Nucleation of superconductivity in a film in a reversing magnetic field

The linearized Ginzburg–Landau operator H = −∂²/∂x² + (−i∂/∂y − A(x))² acts in the continuum strip, with ψ = 0 at x = 0 and ∂ψ/∂x = −½ψ at x = 2.5. The field B = A′ is 1 for 0 < x < 0.5, 2 for 0.5 < x < 1.5 and −2 for 1.5 < x < 2.5, and A(0) = 0. Enclose E, the bottom of the spectrum.

Bounds are rounded outwards (lower ones down, upper ones up), and the least values of G and the parabolas' minima are rounded down. Gaps come from the printed numbers.

Here A = x, 2x − 0.5 and −2x + 5.5 in turn. For ψ = e^(iky)f(x), the potential for f is (A − k)², with lowest level E(k).

From above, take f = 4x − x² on 0 < x < 2.5.
x | ∫f² | ∫f′² | ∫Af² | ∫A²f²
0 to 0.5 | 263/480 | 37/6 | 389/1920 | 1079/13440
0.5 to 1.5 | 2123/240 | 13/3 | 2427/160 | 63867/2240
1.5 to 2.5 | 3683/240 | 1/3 | 3683/160 | 265241/6720
The best k is ⟨A⟩ ≈ 1.55177, with energy 0.4379 + 2.7512 − 2.4080 + 0.2842 (the last from the boundary), so E ≤ 1.066.

At k = 1.6, for any continuous F, expanding ∫(f′ + Ff)² ≥ 0 bounds E(k) by the least of G = F′ − F² + (A − 1.6)².
x | F | G | least
0 to 0.25 | −2 + 2.08x | 0.64 + 5.12x − 3.3264x² | 0.640
0.25 to 0.5 | −1.73 + x | 0.5671 + 0.26x | 0.632
0.5 to 0.75 | −1.81 + 1.16x | 2.2939 − 4.2008x + 2.6544x² | 0.636
0.75 to 1 | −1.81 + 1.16x | 2.2939 − 4.2008x + 2.6544x² | 0.631
1 to 1.25 | −1.73 + 1.08x | 2.4971 − 4.6632x + 2.8336x² | 0.667
1.25 to 1.5 | −1.18 + 0.64x | 3.6576 − 6.8896x + 3.5904x² | 0.655
1.5 to 1.75 | −0.94 + 0.48x | 14.8064 − 14.6976x + 3.7696x² | 0.630
1.75 to 2 | −1.22 + 0.64x | 14.3616 − 14.0384x + 3.5904x² | 0.639
2 to 2.25 | −1.22 + 0.64x | 14.3616 − 14.0384x + 3.5904x² | 0.646
2.25 to 2.5 | −0.5 + 0.32x | 15.28 − 15.28x + 3.8976x² | 0.631
The boundary term has the right sign, as F(2.5) = 0.3 ≤ 0.5, so E(1.6) ≥ 0.630, against an uncertified estimate of 1.039.

A ranges from 0 to 2.5, and beyond those k the potential only rises. In between, E(k) − k² is a minimum of functions linear in k, so it's concave and lies above its chords. Fine step potentials bound E(k) at each node:
k | E(k) ≥ | parabola below E back to the last node (rounded) | its minimum
0 | 3.242 | – | –
1.5 | 1.046 | k² − 2.9640k + 3.2420 | 1.045 at 1.48
1.7 | 1.047 | k² − 3.1950k + 3.5885 | 1.036 at 1.60
2.5 | 1.752 | k² − 3.3188k + 3.7989 | 1.047 at 1.7
The weakest stretch, 1.5 to 1.7, gives E ≥ 1.036.

Finite elements at k = 1.597 give E ≤ 1.03877. Adding nodes where the bound is weakest, with each E(k) bounded to five places:
nodes | weakest k | lower | gap/max abs(B) | seconds
2 | 1.55 | 0.84 | 0.099 | 0.05
4 | 1.60 | 1.0373 | 7.4e-4 | 0.08
5 | 1.59 | 1.03856 | 1.1e-4 | 0.1
With 5 nodes, the parabolas stay above the unrounded upper bound outside [1.5, 1.7], so any minimizing k lies there.

At k = 1.597, ⟨x⟩ ≈ 1.64, ⟨(A − k)²⟩ ≈ 0.324 and E″ ≈ 1.7, and the regions hold 0.0158, 0.3629 and 0.6213 of the state (uncertified).